A two-dimensional donor in a half disc with a harmonic potential and a Robin wall: local-energy bounds

In effective atomic units, H = −½∇² − 1/r + 0.00125r² acts in the 2D continuum region r < 6, 0 < φ < π, with ∂ψ/∂r = −½ψ at r = 6 and ψ = 0 on the flat part of the boundary. Bound E, the second level with the angular factor sin φ, from both sides. Levels are counted within that sector.

Bounds are rounded outwards (lower ones down, upper ones up). Gaps come from the printed numbers.

The angular factor is an eigenfunction of the angular Laplacian with eigenvalue −1. Put r = 6x and write the radial function as r f(x). On 0 < x < 1,
  Hf = [−25x f″ − 75f′ − (300 − 81x³)f]/(1800x).
The boundary condition is f′(1) = −4f(1). Any such f with one simple node and a bounded local energy e = Hf/f is the second eigenfunction of H − e, with eigenvalue 0, so E lies between the extremes of e. The node is put at x = 1/2. For e to stay finite, f needs f′(0) = −4f(0) (the cusp) and f″(1/2) = −6f′(1/2).

Degree 4 allows:
  f = (1 − 2x)(27 − 54x + 36x² − 8x³) = 27 − 108x + 144x² − 80x³ + 16x⁴,
  f′ = −108 + 288x − 240x² + 64x³,
  f″ = 288 − 480x + 192x²,
  1800x·Hf = 3600x − 13200x² + 16587x³ − 13548x⁴ + 11664x⁵ − 6480x⁶ + 1296x⁷,
  e = (1200 − 2000x + 1529x² − 1458x³ + 972x⁴ − 216x⁵)/(16200 − 32400x + 21600x² − 4800x³).
Expand both polynomials in x^j(1 − x)^(5 − j):
j | numerator | denominator | ratio
0 | 1200 | 16200 | 0.0741
1 | 4000 | 48600 | 0.0823
2 | 5529 | 54000 | 0.1024
3 | 3129 | 27600 | 0.1134
4 | 643 | 6600 | 0.0974
5 | 27 | 600 | 0.0450
The denominators are positive, so f has no other zero and e is a weighted mean of the ratios. Rows 5 and 3 prove 0.0450 ≤ E ≤ 0.1134.

Degree 6 does better:
  f = (1 − 2x)(105 − 210x + 132x² − 8x³ − 21x⁴ + 6x⁵) = 105 − 420x + 552x² − 272x³ − 5x⁴ + 48x⁵ − 12x⁶,
  f′ = −420 + 1104x − 816x² − 20x³ + 240x⁴ − 72x⁵,
  f″ = 1104 − 1632x − 60x² + 960x³ − 360x⁴,
  1800x·Hf = 15600x − 63600x² + 93105x³ − 74520x⁴ + 44712x⁵ − 18432x⁶ − 405x⁷ + 3888x⁸ − 972x⁹,
  e = (5200 − 10800x + 9435x² − 5970x³ + 2964x⁴ − 216x⁵ − 567x⁶ + 162x⁷)/(63000 − 126000x + 79200x² − 4800x³ − 12600x⁴ + 3600x⁵).
Expand both polynomials in x^j(1 − x)^(7 − j):
j | numerator | denominator | ratio
0 | 5200 | 63000 | 0.08254
1 | 25600 | 315000 | 0.08127
2 | 53835 | 646200 | 0.08331
3 | 61205 | 706200 | 0.08667
4 | 39434 | 445200 | 0.08858
5 | 14406 | 162000 | 0.08893
6 | 2788 | 31200 | 0.08936
7 | 208 | 2400 | 0.08667
Rows 1 and 6, rounded outwards, prove 0.08126 ≤ E ≤ 0.08936. Subdivision sharpens that to 0.08222 ≤ E ≤ 0.08855, with e least near x = 0.10.

The next level in the sector is Δ ≈ 0.544 higher. Polynomials that share a numerical solution's node, near x = 0.4982, are fitted to flatten e about its energy. Checked exactly, they give:
degree | lower | upper | gap/Δ | seconds
6 | 0.0859 | 0.0874 | 0.0028 | 0.01
8 | 0.086343 | 0.086364 | 3.9e-5 | 0.02
10 | 0.08635333 | 0.08635373 | 7.4e-7 | 0.03

At E ≈ 0.086354 the eigenfunction's series begins 1 − 4x + 5.22x² − 2.52x³ + 0.0421x⁴ + 0.0630x⁵, and f/105 begins 1 − 4x + 5.26x² − 2.59x³ − 0.0476x⁴ + 0.457x⁵. The printed f of degree 6 has ⟨r⟩ ≈ 3.791, against 3.800 for the eigenfunction (both uncertified). Its bounds are 0.012 Δ apart, while its mean energy is only 1.4e-5 Δ below E (from unrounded values). With the node held at 1/2, the fit of degree 10 gives only 0.0820 ≤ E ≤ 0.0888, a gap of 0.013 Δ.

Local-energy bounds on the same level as the outer wall moves:
outer wall's r | lower | upper
4.2 | 0.35009 | 0.35010
5.4 | 0.13913 | 0.13914
6 | 0.08635 | 0.08636
7.8 | 0.01454 | 0.01455